One qubit and two modes with transverse and rotating-wave coupling

With Pauli matrices X, Y, Z and untruncated oscillators a and b, in units of a's quantum,
H = 1.5Z + a†a + 0.5b†b + 0.8X(a + a†) + [(0.8X − 0.8iY)b† + h.c.].
Bound the ground energy E from below, by sums of squares and by constraints on the ground state's moments.

Bounds are rounded outwards (lower ones down, upper ones up). Gaps and percentages come from the printed numbers, unless stated otherwise.

H is real and commutes with Z(−1)^(a†a + b†b). A Ritz state with up to 16 quanta gives E ≤ −2.27929, which is S ≈ 0.779 below the uncoupled level at −1.500. Dropping the squares A†A with A = 0.8X + a and 0.5A†A with A = 1.6X − 1.6iY + b leaves −3.2 − 1.06Z, so E ≥ −4.2600, a gap of 2.5 S.

Any other squares A†A may be dropped too, if what remains acts on the qubit alone. Letting A combine a, a†, b, b† and qubit operators of the same symmetry gives −3.2676, closing 50% of that gap. Further terms in A, the best pair first:
Zb and Zb†: −2.3563, 96% closed (in their place, the pair with Za would reach about −2.8300).

Rounded, such a certificate is H = R + Σ Qᵢⱼvᵢ†vⱼ, with Q positive semidefinite and given by its lower triangle:
v = (X, iY, a, a†, b, b†, Zb, Zb†),
Q = [1.5; −0.67, 0.79; 0.67, −0.11, 0.97; 0.13, −0.11, 0, 0.03; 0.19, −0.11, −0.02, 0.03, 0.05; 0.22, −0.02, −0.03, 0.02, 0.05, 0.09; −0.43, 0.42, −0.02, −0.07, −0.08, −0.05, 0.26; 0.28, −0.03, 0.07, 0.02, 0.05, 0.08, −0.05, 0.1].
Expanding reproduces H's terms with oscillators, for example:
Xa: 0.67 + 0.13 = 0.8
Xb: 0.19 + 0.22 + 0.42 − 0.03 = 0.8
iYb: 0.43 + 0.28 + 0.11 − 0.02 = 0.8
a†a: 0.97 + 0.03 = 1
b†b: 0.05 + 0.09 + 0.26 + 0.1 = 0.5
iYa: 0.11 − 0.11 = 0
ab: −0.03 + 0.03 = 0
b†a: −0.02 + 0.02 = 0
b²: 0.05 − 0.05 = 0
Zab: 0.07 − 0.07 = 0
What remains is R = −2.51, so E ≥ −2.51. This short version closes 88% of the first gap.

Allowing every A that is linear in the oscillators is the same as minimizing ⟨H⟩ over moments of degree 2 with all ⟨A†A⟩ ≥ 0, and gives −2.3561. An eigenstate also has ⟨[H, O]⟩ = 0, which that optimum violates. Of the most violated cases, these four gain most, with shares from unrounded bounds:
[H, Xb] = −0.8 − 0.8Z − 0.5Xb + 3iYb + 1.6(Zb² − Zb†b) has the mean 0.42. Imposed alone, it closes 28% of what is left.
[H, Xa] = −0.8 − Xa + 3iYa + 1.6(Zab − Zb†a) has the mean 0.22. Imposed alone, it closes 15% of what is left.
[H, iYa] = −0.8Z + 3Xa − iYa − 1.6(Za² + Za†a + Zab + Zb†a) has the mean −0.23. Imposed alone, it closes 2.3% of what is left.
[H, iYb] = −0.8 − 0.8Z + 3Xb − 0.5iYb − 1.6(Zab + Za†b + Zb² + Zb†b) has the mean −0.34. Imposed alone, it closes 2.1% of what is left.
A ground state has ⟨O†[H, O]⟩ ≥ 0 as well, since O cannot lower its energy. The cases that limit the fourth moments are
O = a²: ⟨1.6Xa†²a + 2a†²a²⟩ ≤ 0.
O = ab: ⟨0.8(Xa†b†a + Xa†b†b) − 0.8iYa†b†a + 1.5a†b†ab⟩ ≤ 0.
O = b²: ⟨1.6Xb†²b − 1.6iYb†²b + b†²b²⟩ ≤ 0.

In the table O runs over the products whose commutator fits the degree, and ⟨Oᵢ†[H, Oⱼ]⟩ is a positive matrix.
constraints | moments | lower bound | gap/S | time
degree 2: squares | 17 | −2.3561 | 0.099 | 10 ms
and [H, O] | 17 | −2.3140 | 0.045 | 20 ms
and O†[H, O] | 17 | −2.3139 | 0.044 | 30 ms
degree 4: squares alone | 75 | −2.3561 | 0.099 | 60 ms
and O†[H, O] for O = a², ab, b² | 75 | −2.2960 | 0.021 | 40 ms
and [H, O] | 75 | −2.2829 | 0.0046 | 50 ms
and O†[H, O] | 75 | −2.27941 | 1.5e-4 | 90 ms
Squares of degree 4 alone gain nothing, as their quartic terms cannot cancel. The solver's residuals are bounded with the ground state's ‖aᵏψ‖ ≤ 0.8ᵏ and ‖bᵏψ‖ ≤ 3.2ᵏ, which follow from taking those powers for O. Maximizing ⟨H⟩ under the last row's constraints gives E ≤ −2.263 with no trial state.

With ⟨H⟩ held below the Ritz bound, the sixth row encloses these moments of the equal mixture of ground states:
moment | first row's optimum (uncertified) | proved
⟨Z⟩ | −0.336 | [−0.39, −0.36]
⟨Xa⟩ | −0.681 | [−0.67, −0.63]
⟨Xb⟩ | −1.262 | [−1.28, −1.18]
⟨iYb⟩ | −0.197 | [−0.20, −0.11]
⟨a²⟩ | 0.545 | [0.50, 0.54]
⟨a†a⟩ | 0.520 | [0.48, 0.52]
⟨b†b⟩ | 2.104 | [1.91, 2.22]